Bounds on the magnetization of the Hubbard model on a chain with hexagons and four sites per cell at n = 1

Spin-½ electrons move on an infinite one-dimensional lattice with sites A, B, C and D in each cell. Each cell's bonds, with the far end's cell offset in brackets, are of three types:
  α: A–D, B–C
  β: C–D, A–B(1)
  γ: B–C(1), D–A(1)
Each site has three bonds.

  H = −Σ_bonds t T_ij + Σ_sites (U/2) q_i²,

with T_ij = Σ_σ (c†_iσ c_jσ + h.c.) and q_i = n_i − 1. Here t = 1 and U = 4. There is n = 1 electron per site. Let m be twice the total Sᶻ per site, and e(m) the lowest energy per site at that m. How large can m be in a ground state, with and without a field term −b m?

Bounds are rounded outwards (lower ones down, upper ones up), and the lines' intercepts down; a tiny safety margin can shift even round values. Percentages come from the printed numbers, and the percentage of saturation is rounded up.

Lower bounds come from Anderson's argument. In a symmetry-averaged state equivalent terms have equal means, so one cell of H − 2bSᶻ has the same mean as any cluster operator h with the same total coefficient for each type of term. That mean is at least the lowest level of h over all particle numbers. All sites are equivalent. The coefficients are optimized on the sites A0 C0 D0 A1, and then on A0 B0 D0 B1 C1 D1 C2, there with T_ij and S_i·S_j allowed on further pairs (S_i the spin at i), in 3 s a point. Sites are named by position, so B1 is site B of cell 1. Upper bounds are from matrix-product states of bond dimension up to 56. The gap between the two is given relative to the energy 0.791 that the lowest trial state gains over uncorrelated sites, filled at random so as to minimize just the on-site terms. These have energy 0.

At m = 1/4, with sites numbered from 1 as listed, the coefficients on four sites, at b = 0.22, round to
  h = −2 T_13 − 2 T_23 − 2 T_34 + 0.22 q_1² + 0.22 q_2² + 7.34 q_3² + 0.22 q_4² − 0.04 Sᶻ_1 − 0.04 Sᶻ_2 − 1.64 Sᶻ_3 − 0.04 Sᶻ_4.
With 0, 1, 2, … electrons the lowest levels are about 8.00, −1.46, −3.82, −3.98, −4.125, −3.98, −3.82, −1.46, 8.00. The proved minimum gives e ≥ [−4.1247 + 0.22]/4 ≥ −0.977. A separate certificate, not shown, has less rounded coefficients, and its own minimum over all particle numbers gives −0.976.

At m = 5/6, the coefficients on four sites, at b = 1.73, round to
  h = −2 T_13 − 2 T_23 − 2 T_34 + 0.84 q_1² + 0.85 q_2² + 5.46 q_3² + 0.85 q_4² − 2.31 Sᶻ_1 − 2.3 Sᶻ_2 − 6.92 Sᶻ_3 − 2.31 Sᶻ_4.
The levels are about 8.00, −2.36, −4.36, −6.36, −6.924, −6.36, −4.36, −2.36, 8.00. The proved minimum gives e ≥ [−6.9242 + 1.73 × 10/3]/4 ≥ −0.290. A separate certificate with less rounded coefficients gives −0.289.

The table's other lower bounds, including all those on 7 sites, come from separate certificates that are not shown. Unless stated otherwise, what follows uses the better lower bound in each row. Full polarization is m = 1. Each certificate holds at every m, as a line of slope b below e(m).
m | lower bound, 4 sites | lower bound, 7 sites | upper bound | gap | the better bound's line
0 | −1.001 | −0.945 | −0.791 | 19% | −0.945
1/4 | −0.976 | −0.891 | −0.665 | 29% | −1 + 0.433m
1/2 | −0.867 | −0.696 | −0.508 | 24% | −1.239 + 1.086m
2/3 | −0.578 | −0.504 | −0.373 | 17% | −1.318 + 1.22m
3/4 | −0.434 | −0.389 | −0.297 | 12% | −1.553 + 1.552m
5/6 | −0.289 | −0.259 | −0.210 | 6.2% | −1.553 + 1.552m
The fully polarized state is a single product state, with e(1) = 0 exactly.

Without a field, no line may lie above a trial energy at the ground state's m. Here the state with m = 0 reaches −0.791, so m ≤ (−0.791 + 1.239)/1.086 ≤ 0.42. That is 42% of saturation at most. The lattice is bipartite with equal sublattices and half filled, so by Lieb's theorem finite periodic samples of even length have singlet ground states. By convexity and spin reversal e(0) is the minimum, so full polarization costs at least 0.000 + 0.791 = 0.791 and at most 0.000 + 0.945 = 0.945 per site. To beat the state with m = 5/6, saturation needs b ≥ (0.000 + 0.210)/(1/6) ≥ 1.260.

In a field, m minimizes e − bm. A line a + sm and a trial value Φ of e − bm then require a + (s − b)m ≤ Φ.
  At b = 0.3 the state with m = 0 reaches −0.791, so m ≤ (−0.791 + 1.239)/(1.086 − 0.3) ≤ 0.57.
  At b = 0.6 the state with m = 1/4 reaches −0.815, so m ≤ (−0.815 + 1.553)/(1.552 − 0.6) ≤ 0.78.
  At b = 0.9 the state with m = 2/3 reaches −0.973, so m ≥ (−0.973 + 0.945)/(0 − 0.9) ≥ 0.03 and m ≤ (−0.973 + 1.553)/(1.552 − 0.9) ≤ 0.89.
  At b = 1.2 the state with m = 5/6 reaches −1.210, so m ≥ (−1.210 + 1.000)/(0.433 − 1.2) ≥ 0.27 and m ≤ (−1.210 + 1.553)/(1.552 − 1.2) ≤ 0.98.

Convexity also brackets the field that holds a given m between chords (lower limits under 0.01 are left out):
  m = 1/4: b ≤ (−0.210 + 0.891)/(7/12) ≤ 1.17
  m = 1/2: b ≥ (−0.696 + 0.791)/0.5 ≥ 0.19 and b ≤ (0.000 + 0.696)/0.5 ≤ 1.40
  m = 2/3: b ≥ (−0.504 + 0.791)/(2/3) ≥ 0.43 and b ≤ (0.000 + 0.504)/(1/3) ≤ 1.52
  m = 3/4: b ≥ (−0.389 + 0.665)/0.5 ≥ 0.55 and b ≤ (0.000 + 0.389)/0.25 ≤ 1.56
  m = 5/6: b ≥ (−0.259 + 0.508)/(1/3) ≥ 0.74 and b ≤ (0.000 + 0.259)/(1/6) ≤ 1.56